Delsarte–Yudin bounds for 41 axes on ℝP² with the Gaussian core exp(−25r²)

N = 41 undirected axes in ℝ³ act as classical particles. Two at an angle θ have the distance r = sin θ. The energy E sums exp(−25r²) over all 820 pairs, and E₀ is its minimum.

Bounds are rounded outwards (lower ones down, upper ones up). Gaps come from the printed bounds, and shares of the gap are rounded so that they add up.

With t = cos²θ, a pair has f(t) = exp(25t − 25). The zonal polynomials of ℝP² are P₁ = (3t − 1)/2, P₂ = (35t² − 30t + 3)/8, P₃ = (231t³ − 315t² + 105t − 5)/16, P₄ = (6435t⁴ − 12012t³ + 6930t² − 1260t + 35)/128, P₅ = (46189t⁵ − 109395t⁴ + 90090t³ − 30030t² + 3465t − 63)/256, … By the addition theorem, each structure factor S_k = 1 + (2/41) Σ_pairs P_k(t) is a sum of squares. For h = Σ c_k P_k,
E = 840.5 c₀ − 20.5 h(1) + Σ_pairs (f − h) + 20.5 Σ_(k≥1) c_k S_k,
so E₀ ≥ 840.5 c₀ − 20.5 h(1) if h ≤ f and c₁, c₂, … ≥ 0.

Where should h touch f? The uniform moments are ⟨t^j⟩ = 1/3, 1/5, 1/7, 1/9, 1/11, 1/13, 1/15, 1/17, … If S₁ to S_m vanished, a particle's 40 partners would have Σ t^j = 41⟨t^j⟩ − 1 = 38/3, 36/5, 34/7, 32/9, 30/11, 28/13, 26/15, 24/17, … up to j = m. Rule m, the Gauss or Radau quadrature for these sums, puts w partners at each root t of a polynomial. As f's derivatives are nonnegative, its Hermite interpolant there is an h ≤ f. Each has c_k ≥ 0, and proves E₀ ≥ 20.5 Σ w f. The last column is the rule's own 1 + Σ w P_(m+1)(t), which no real configuration can make negative. All entries are calculated from the unrounded t and w.
m | polynomial | t (w) | f(t) | lower bound | S_(m+1)
1 | 60t − 19 | 0.317 (40) | 3.809×10⁻⁸ | 3×10⁻⁵ | −14
2 | t(95t − 54) | 0 (17.72), 0.568 (22.28) | 1.389×10⁻¹¹, 2.062×10⁻⁵ | 0.009 | −11
3 | 1225t² − 990t + 93 | 0.109 (25.91), 0.700 (14.09) | 2.093×10⁻¹⁰, 0.0005483 | 0.15 | −8.9
4 | t(1953t² − 2030t + 405) | 0 (11.23), 0.269 (18.95), 0.770 (9.82) | 1.389×10⁻¹¹, 1.164×10⁻⁸, 0.003196 | 0.64 | −7.0
5 | 3003t³ − 3780t² + 1155t − 50 | 0.052 (18.28), 0.399 (14.24), 0.808 (7.48) | 5.054×10⁻¹¹, 2.952×10⁻⁷, 0.008332 | 1.277 | −5.0
6 | t(4290t³ − 6237t² + 2520t − 245) | 0 (7.96), 0.143 (14.64), 0.484 (11.13), 0.827 (6.28) | 1.389×10⁻¹¹, 4.912×10⁻¹⁰, 2.501×10⁻⁶, 0.01329 | 1.710 | −2.3
7 | 83655t⁴ − 132132t³ + 62370t² − 8820t + 175 | 0.024 (12.56), 0.206 (11.86), 0.518 (9.66), 0.832 (5.92) | 2.504×10⁻¹¹, 2.387×10⁻⁹, 5.820×10⁻⁶, 0.01507 | 1.830 | 2.7
At m = 8, the rule has a root outside (0, 1). Rule 7 has S₉ = 7.7, S₁₀ = −4.9, S₁₁ = 1.3, S₁₂ = 0.19, S₁₃ = 0.76.

For an explicit h of degree 4, round the nodes to 0, 0.3, 0.3, 0.8, 0.8 (doubled where h is tangent). Calculated unrounded and shown to 5 decimals (or to one digit where that would give 0), f's divided differences are
order 0: 1×10⁻¹¹, 3×10⁻⁸, 3×10⁻⁸, 0.00674, 0.00674
order 1: 8×10⁻⁸, 6×10⁻⁷, 0.01348, 0.16845
order 2: 2×10⁻⁶, 0.02695, 0.30995
order 3: 0.03369, 0.56599
order 4: 0.66538
h = 1×10⁻¹¹ + (8×10⁻⁸)t + (2×10⁻⁶)t(t − 0.3) + 0.03369t(t − 0.3)² + 0.66538t(t − 0.3)²(t − 0.8)
= 1×10⁻¹¹ − 0.04488t + 0.35906t² − 0.89785t³ + 0.66538t⁴
= 0.00252 + 0.01655 P₁ + 0.02557 P₂ + 0.02384 P₃ + 0.01324 P₄.
Here f − h = t(t − 0.3)²(t − 0.8)² f⁽⁵⁾(ξ)/120 ≥ 0, h(1) = 0.0817 and E₀ ≥ 0.4.

Rule 7 violates S₁₀ ≥ 0. Linear programs go further, with h ≤ f proved in interval arithmetic.
degree | k > 7 held at S_k ≈ 0 | nearest shells t (w) with w ≥ 0.01, uncertified | lower bound | next S_k ≤ −0.002 (k ≤ 24) | seconds
10 | 10 | 0.231 (10.16), 0.524 (9.28), 0.833 (5.88) | 1.842 | S₁₁ = −4.2 | 0.05
11 | 10, 11 | 0.304 (6.08), 0.536 (8.39), 0.834 (5.81) | 1.858 | S₁₂ = −3.4 | 0.06
12 | 10, 11, 12 | 0.398 (5.17), 0.557 (6.56), 0.834 (5.74) | 1.872 | S₁₃ = −2.3 | 0.06
13 | 10, 11, 12, 13 | 0.449 (6.18), 0.581 (4.6), 0.835 (5.69) | 1.881 | S₁₄ = −0.32 | 0.06
24 | 10, 11, 12, 13, 14, 19, 20, 21 | 0.454 (6.28), 0.584 (4.37), 0.835 (5.68) | 1.881 | – | 0.09

The best of 1000 numerical descents has, numerically, the point group D2h and 14 kinds of site, with t from 0 to 0.863. Its verified energy gives 1.881 ≤ E₀ ≤ 1.984. Relative to the upper bound, the gap is 100% at degree 1, 100% at 2, 92% at 3, 68% at 4, 36% at 5, 14% at 6, 7.8% at 7, 7.2% at 10, 6.4% at 11, 5.6% at 12, 5.2% at 13 and 5.2% at 24.

Of the remaining gap of 0.103, Σ (f − h) supplies 53.1% (all shares are uncertified, and from unrounded values). Here the trial's pairs are assigned to the relaxed optimum's nearest shell in t:
r | partners, relaxed | partners, trial | share of gap
0.406 | 5.68 | 5.9 | 50.9%
0.645 | 4.37 | 3.66 | 1.7%
0.739 | 6.28 | 6.98 | 0.4%
0.877 | 6.05 | 3.61 | 0.1%
0.904 | 1.84 | 5.37 | under 0.1%
0.947 | 6.38 | 5.07 | under 0.1%
0.986 | 3.37 | 3.61 | under 0.1%
0.997 | 6.04 | 5.8 | under 0.1%
The S_k supply 46.9%, with 18.8% from those that the next table leaves out. Forbidding P_k at degree 24 adds the last column to the relative gap. A 0 means zero within the solvers' tolerance.
k | c_k | relaxed S_k | trial S_k | share of gap | loss
1 | 0.0416 | 0 | 3.6×10⁻⁶ | under 0.1% | 95%
2 | 0.0610 | 0 | 0.0033 | 4.1% | 95%
5 | 0.0320 | 0 | 0.0035 | 2.2% | 52%
6 | 0.0149 | 0 | 0.020 | 6.0% | 27%
7 | 0.00409 | 0 | 0.11 | 8.8% | 6.9%
8 | 0 | 4.1 | 4.4 | 0% | 0
9 | 0 | 3.2 | 2.1 | 0% | 0
10 | 0.00107 | 0 | 0.33 | 7.0% | 1.7%

No slack term can exceed the gap, so a ground state has every r ≥ 0.24 (by interval bounds on the last f − h; the trial's least is 0.371) and S₁ ≤ 0.103/(20.5c₁) ≤ 0.13.